Two electrons on a sphere around a magnetic monopole, between two solvable couplings

Two electrons on a sphere that is pierced evenly by three flux quanta have H = ½(π₁² + π₂²) + V, with V = 20/r along the chord r, for unit radius. For a radius of 20 bohr the energy is E/400 hartree. The π are kinetic momenta, every Landau level is kept, and there is no Zeeman term. E is the lowest level with total angular momentum 0, whose states are spatially antisymmetric.

Bounds are rounded outwards (lower ones down, upper ones up), and λ's fraction of the way between the solvable couplings is rounded down. Relative errors come from the printed numbers.

Write the state as f(r) times the free state in the lowest Landau level. On f, H = 3/2 + K + V, and means ⟨…⟩ have the weight r⁷ on [0, 2]. Here Krᵏ = ¼k(k + 8) rᵏ − k(k + 6) rᵏ⁻². With V = λ/r and ε = E − 3/2, f = Σcₖrᵏ needs k(k + 6)cₖ = λcₖ₋₁ + [¼(k − 2)(k + 6) − ε]cₖ₋₂, with c₀ = 1.

To end at degree 3 the series needs ε = 33/4, and then c₁ = (1/7)λ, c₂ = −33/64 + (1/112)λ², c₃ = −(205/4032)λ + (1/3024)λ³ and c₄ = 429/10240 − (23/11520)λ² + (1/120960)λ⁴. The largest zero of c₄, λ² = 483/4 + √9513, λ ≈ 14.774458, gives the nodeless ground state f ≈ 1 + 2.111r + 1.433r² + 0.3153r³.

To end at degree 4 the series needs ε = 12, and then c₁ = (1/7)λ, c₂ = −3/4 + (1/112)λ², c₃ = −(5/63)λ + (1/3024)λ³, c₄ = 21/160 − (143/40320)λ² + (1/120960)λ⁴ and c₅ = (131/16800)λ − (193/2217600)λ³ + (1/6652800)λ⁵. The largest zero of c₅, λ² = 579/2 + √(127737/4), λ ≈ 21.637966, gives likewise f ≈ 1 + 3.091r + 3.430r² + 1.633r³ + 0.2830r⁴.

ε(λ) is concave, being a minimum of linear functions, and λ = 20 lies at least 0.76135 of the way from 14.774458 to 21.637966, so ε ≥ 33/4 + 0.76135 × 15/4 ≥ 11.1050. The two exact states, used as trial states, give the tangents 33/4 + 5.225542 × 0.5491506 ≤ 11.11961 and 12 − 1.637966 × 0.5438723 ≤ 11.10916, whose slopes are their means of 1/r.

At λ = 20 itself, take ε = 11.03, the best from a scan, and stop at degree 4, working with exact coefficients and rounding only for display:
f ≈ 1 + (20/7)r + 2.8821r² + 1.2058r³ + 0.16841r⁴
(K + V − 11.03)f ≈ 0.01615r³ + 0.1634r⁴.
Both are positive, so Barta gives ε ≥ 11.03.
With 12.27 and degree 3:
f ≈ 1 + (20/7)r + 2.8046r² + 1.0171r³
(K + V − 12.27)f ≈ −0.04651r² − 4.089r³.
Their signs differ everywhere, so the mean energy is lower and ε ≤ 12.27.

⟨Krᵏ⟩ = 0 and ⟨r⟩ = 16/9 give ⟨r²⟩ = 16/5, ⟨r³⟩ = 64/11, ⟨r⁴⟩ = 32/3, ⟨r⁵⟩ = 256/13, ⟨r⁶⟩ = 256/7, ⟨r⁷⟩ = 1024/15 and ⟨r⁸⟩ = 128. So Barta's unrounded f has ⟨f²⟩ ≈ 607.10, mean 11.03 + 0.07827313 and variance 0.0001086. The series ends at degree 5 with one change of sign at λ ≈ 17.15, where the second level is therefore at least 65/4, and it rises with λ, so Temple subtracts 0.0001086/(65/4 − 11.10827313).

Against the estimate ε ≈ 11.10825748 from 14 powers:
method | ε | relative error
chord | ≥ 11.1050 | 0.029%
series of degree 4 | ≥ 11.03 | 0.70%
Temple | ≥ 11.1082520 | 4.9×10⁻⁵%
better tangent | ≤ 11.10916 | 0.0081%
series of degree 3 | ≤ 12.27 | 10%
mean of Barta's f | ≤ 11.108274 | 0.00015%
Hence 12.6082520 ≤ E ≤ 12.608274.